The quadrupole moment Θ_zz of SiN⁻ from density matrices under an energy cap

SiN⁻ has a bond of 1.58 Å, with z pointing from Si to N. Ĥ is the Coulomb Hamiltonian of 10 electrons (12 more are frozen) in 8 orbitals: 5σ² 6σ² 7σ² 2π⁴ of Hartree–Fock (RHF) in aug-cc-pVDZ, and the 3 virtual combinations closest to the STO-3G space. Its rounded integrals define a finite-basis problem, not the continuum one. Energies are in mEh, with totals counted from E(RHF) = −343.328 Eh. The Fock levels are 5σ −775 (75% on N), 6σ −298 (52% on Si), 7σ −151 (55% on Si), 2π −124 (64% on N), 3π 455 (64% on Si) and 8σ 829 (67% on Si). Percentages are uncertified weights of orbitals on atoms and, below, of vectors in excitations i → a of the RHF determinant (only the largest are listed).

ψ is the lowest of 328 ¹A₁ states (in C₂v), and A is the quadrupole moment Θ_zz, ½Σq(3z² − r²) over all charges q, about the centre of nuclear charge (in ea₀²). Operators are projected on these states. Enclose ⟨A⟩ in ψ by semidefinite programs over the 352 elements of the one- and two-electron density matrices, given the electron number N, the spin S and an upper bound U on the energy. Bounds are rounded outwards. Widths are taken from the printed bounds; other table entries, intermediate steps and diagnostics use unrounded values.

The one-electron matrix of A has the rounded eigenvalues −7.98, −5.76, −3.26 (×2), −1.84, 0.68 (×2), 0.99, and the nuclei and frozen electrons add 23.78. Filling the unrounded ones from either end with 5 pairs gives A₋ = −20.5 ≤ A ≤ A₊ = 18.3. Shell by shell, RHF gives 23.776 (nuclei and frozen electrons) − 2×2.243 (5σ) − 2×4.606 (6σ) − 2×5.967 (7σ) − 4×0.999 (2π) ≈ −5.85. Every state has ⟨O†O⟩ ≥ 0 for O ~ aa (D), a†a† (Q) and a†a (G), and ⟨O†O + OO†⟩ ≥ 0 for aaa (T1) and a†aa (T2). For O ~ a†a that keep its spin and spatial symmetry, the eigenstate ψ also obeys 8 Brillouin equations ⟨[Ĥ, O]⟩ = 0 (B) and, being the lowest, stability, ⟨[O†, [Ĥ, O]]⟩ ≥ 0 (St). So ⟨A⟩ lies between the extremes of A over all density matrices that pass these tests and have ⟨Ĥ⟩ ≤ U; no gap is needed. With U = −99.67, from full CI, verified dual solutions give these intervals, whose widths are in units of 0.277, the distance from RHF's −5.851 to the uncertified true −5.574:
conditions | largest block | seconds | energy ≥ | ⟨A⟩ | width
D and occupations ≤ 2 | 16 | 0.33 | −4494 | [−20.5, 18.3] | 140
DQ | 16 | 0.50 | −555 | [−10.8, 5.2] | 58
DQG | 24 | 0.93 | −108.0 | [−6.7, −4.3] | 8.7
DQG + B | 24 | 1.0 | −108.0 | [−5.84, −5.20] | 2.3
DQG + T1 + T2 | 160 | 26 | −100.35 | [−5.90, −5.24] | 2.4
DQG + T1 + T2 + B | 160 | 23 | −100.35 | [−5.65, −5.49] | 0.58

B removes 73% of the DQG width. It cannot raise the energy bound, since the relaxed set is closed under orbital rotations. T1 and T2 take the distance from that bound to U from 8.33 to 0.68, for which a square-root law predicts a width of 2.4×√(0.68/8.33) ≈ 0.69; it is 0.66. Keeping occupations between 0 and 2, DQG + B gives [−5.87, −5.13] without D, [−6.1, −4.0] without Q and [−7.7, 3.4] without G.

On states of this N and S, with the squares O†O sorted by O's spin, the DQG certificates read, with rounded multipliers, A + 6.7 ⪰ 0.0666(U − Ĥ) + squares, whose mean in ψ includes 55% from singlet G, 24% from triplet G and 14% from singlet Q; and −4.3 − A ⪰ 0.0699(U − Ĥ) + squares, whose mean in ψ includes 48% from singlet G, 22% from triplet G and 19% from singlet Q. DQG's extreme one-electron density matrices (uncertified) differ most in:
element | of A | at the minimum | in ψ | at the maximum
6σ–8σ | 2.89 | −0.068 | 0.018 | 0.105
2π–3π | 1.95 | −0.047 | 0.020 | 0.086
7σ–8σ | 0.63 | −0.044 | 0.013 | 0.079
7σ | −5.97 | 1.980 | 1.982 | 1.967
The minimum has |⟨[Ĥ, O]⟩| = 160 for the rotation of 6σ into 8σ, and a violated doublet T2 condition, led by a†(2π) a(2π) a(3π). The maximum has |⟨[Ĥ, O]⟩| = 170 for the rotation of 6σ into 8σ, and a violated doublet T2 condition, led by a†(2π) a(2π) a(3π).

Looser caps give these intervals, beside the extremes over genuine states under the same cap:
cap U | all ¹A₁ states (uncertified) | DQG | DQG + B | DQG + B + St
none | – | [−20.5, 18.3] | [−15.8, 11.1] | [−10.4, 9.3]
0 (RHF) | [−9.3, −1.5] | [−9.5, −1.2] | [−6.9, −3.5] | [−6.9, −3.5]
−91.6 (CISD) | [−6.7, −4.4] | [−7.2, −3.9] | [−5.96, −5.03] | [−5.96, −5.03]
−99.67 (full CI) | [−5.602, −5.546] | [−6.7, −4.3] | [−5.84, −5.20] | [−5.84, −5.20]

Under the RHF and CISD caps, DQG + B gives a narrower interval than perfect knowledge of which density matrices belong to states would. With no cap, B and St leave 51% of DQG's interval, and B alone 69%. The RHF value, −5.851, is first excluded by DQG + B, and DQG + T1 + T2 + B proves that correlation in this space raises ⟨A⟩ by 0.20 to 0.37 ea₀². ⟨A⟩ is negative, as DQG is the first to prove.